The mixture A₃B₃C₃ in a one-dimensional trap, with contact forces

Three bosons A of mass 4, three bosons B of mass 1 and three bosons C of mass 3 move in ℝ, each with p²/2m + ½mx² (ħ = ω = 1). A pair at distance r has V = 0 for AA, V = δ(r) for AB, V = 0.5δ(r) for AC, V = 0.5δ(r) for BB, V = −0.25δ(r) for BC and V = −0.5δ(r) for CC. E is the ground-state energy.

Bounds, including those on the pairs' levels, are rounded outwards (lower ones down, upper ones up). The gap and percentages come from the printed numbers.

The total mass is 12 + 3 + 9 = 24. Post's identity makes H − 1/2 a sum of pair terms ½wp² + ½kr² + V, with k = mm′/24 and w = (m + m′)²/(24mm′). For gδ(r) the lowest level is η√(wk), where 2Γ(¾ − η/2)/Γ(¼ − η/2) = −γ and γ = g/(w³k)^¼.
pair | number | k | w | √(wk) | γ | η | level ≥
AA | 3 | 2/3 | 1/6 | 0.3333 | 0 | 0.5000 | 0.1666
AB | 9 | 1/6 | 25/96 | 0.2083 | 4.293 | 1.2675 | 0.2640
AC | 9 | 1/2 | 49/288 | 0.2917 | 2.245 | 1.1151 | 0.3252
BB | 3 | 1/24 | 1/6 | 0.08333 | 4.243 | 1.2651 | 0.1054
BC | 9 | 1/8 | 2/9 | 0.16667 | −1.29904 | −0.73014 | −0.1217
CC | 3 | 3/8 | 1/6 | 0.25000 | −2.44949 | −2.96002 | −0.7401
So E ≥ 0.5 + 3 × 0.1666 + 9 × 0.2640 + 9 × 0.3252 + 3 × 0.1054 − 9 × 0.1217 − 3 × 0.7401 = 3.3032.

The internal kinetic energy of A₃, B₃ and C₃ can be reshared, since any normalized mix of pᵢ − P/N, pⱼ − P′/N′ and two species' relative momentum is conjugate to r, with P and P′ their total momenta. A share s from N bosons of total mass M gives like pairs w = 4s/M, and n unlike pairs √w = Σ√(s(N − 1)²/Mn) + √((M + M′)²/24MM′n). A gives 0.25 (was 1/2) to AA, 0.25 (was 1/8) to AB and 0.5 (was 3/8) to AC; B gives 0.32 (was 1/2) to AB, 0.09 (was 1/8) to BB and 0.59 (was 3/8) to BC; C gives 0.12 (was 1/2) to AC, 0.11 (was 1/8) to BC and 0.77 (was 3/8) to CC (0.11 s to optimize).
pair | w, rounded down | √(wk) | γ | η | level ≥
AA | 0.25 × 1/3 ≥ 0.083333 | 0.2357 | 0 | 0.5000 | 0.1178
AB | [√(0.25 × 1/27) + √(0.32 × 4/27) + √(25/864)]² ≥ 0.23431 | 0.1976 | 4.647 | 1.2827 | 0.2534
AC | [√(0.5 × 1/27) + √(0.12 × 4/81) + √(49/2592)]² ≥ 0.12288 | 0.2479 | 2.865 | 1.1777 | 0.2919
BB | 0.09 × 4/3 ≥ 0.12000 | 0.07071 | 5.428 | 1.3104 | 0.0926
BC | [√(0.59 × 4/27) + √(0.11 × 4/81) + √(2/81)]² ≥ 0.27718 | 0.18614 | −1.10063 | −0.46483 | −0.0866
CC | 0.77 × 4/9 ≥ 0.34222 | 0.3582 | −1.428 | −0.9203 | −0.3297
Now E ≥ 0.5 + 3 × 0.1178 + 9 × 0.2534 + 9 × 0.2919 + 3 × 0.0926 − 9 × 0.0866 − 3 × 0.3297 = 4.2704.

From above take exp(−½Σar²), with a = 0.84 for AA, −0.027 for AB, 0.15 for AC, −0.001 for BB, 0.24 for BC and 1.4 for CC. A pair has ⟨r²⟩ = (1/2)R and ⟨δ⟩ = 1/√(πR), where R is its resistance in a network of conductances a. Modes within A have stiffness 3 × 0.84 − 3 × 0.027 + 3 × 0.15 = 2.889, within B have stiffness −3 × 0.027 − 3 × 0.001 + 3 × 0.24 = 0.636 and within C have stiffness 3 × 0.15 + 3 × 0.24 + 3 × 1.4 = 5.37. Energies are rounded up.
pair | R | (1/4)a(1/m + 1/m′) | (1/4)kR | ⟨V⟩ | all such pairs
AA | 2/2.889 ≈ 0.6923 | 0.1050 | 0.1154 | 0 | 0.6612
AB | (2/3)/2.889 + (2/3)/0.636 + 1/0.5878 ≈ 2.980 | −0.0084 | 0.1242 | 0.3269 | 3.9843
AC | (2/3)/2.889 + (2/3)/5.37 + 1/1.0762 ≈ 1.2841 | 0.0219 | 0.1606 | 0.2490 | 3.8835
BB | 2/0.636 ≈ 3.145 | −0.0005 | 0.0328 | 0.1591 | 0.5742
BC | (2/3)/0.636 + (2/3)/5.37 + 1/1.864 ≈ 1.709 | 0.0800 | 0.0535 | −0.1078 | 0.2313
CC | 2/5.37 ≈ 0.3724 | 0.2334 | 0.0350 | −0.4622 | −0.5814
With the centre of mass, E ≤ 9.2531.

So 4.2704 ≤ E ≤ 9.2531. The gap 4.9827 is 62% of the trial state's Σ|⟨V⟩| = 8.02, and resharing closed 16% of Post's. Gaussians of the unrounded widths overshoot the reshared levels by totals of 0.0831 for AA, 1.9562 for AB, 1.2746 for AC, 0.3265 for BB, 0.6556 for BC and 0.3967 for CC, leaving 0.2900 for the trial state's extra kinetic energy and rounding. Whether E is above the free 4.5 stays open.

Changing only AB gives:
V for AB | A's share to AB | Post | reshared | upper
−δ(r) | 0.923 | −16.328 | −8.819 | −0.267
0.5δ(r) | 0.17 | 2.995 | 4.011 | 7.657
2δ(r) | 0.321 | 3.505 | 4.464 | 11.917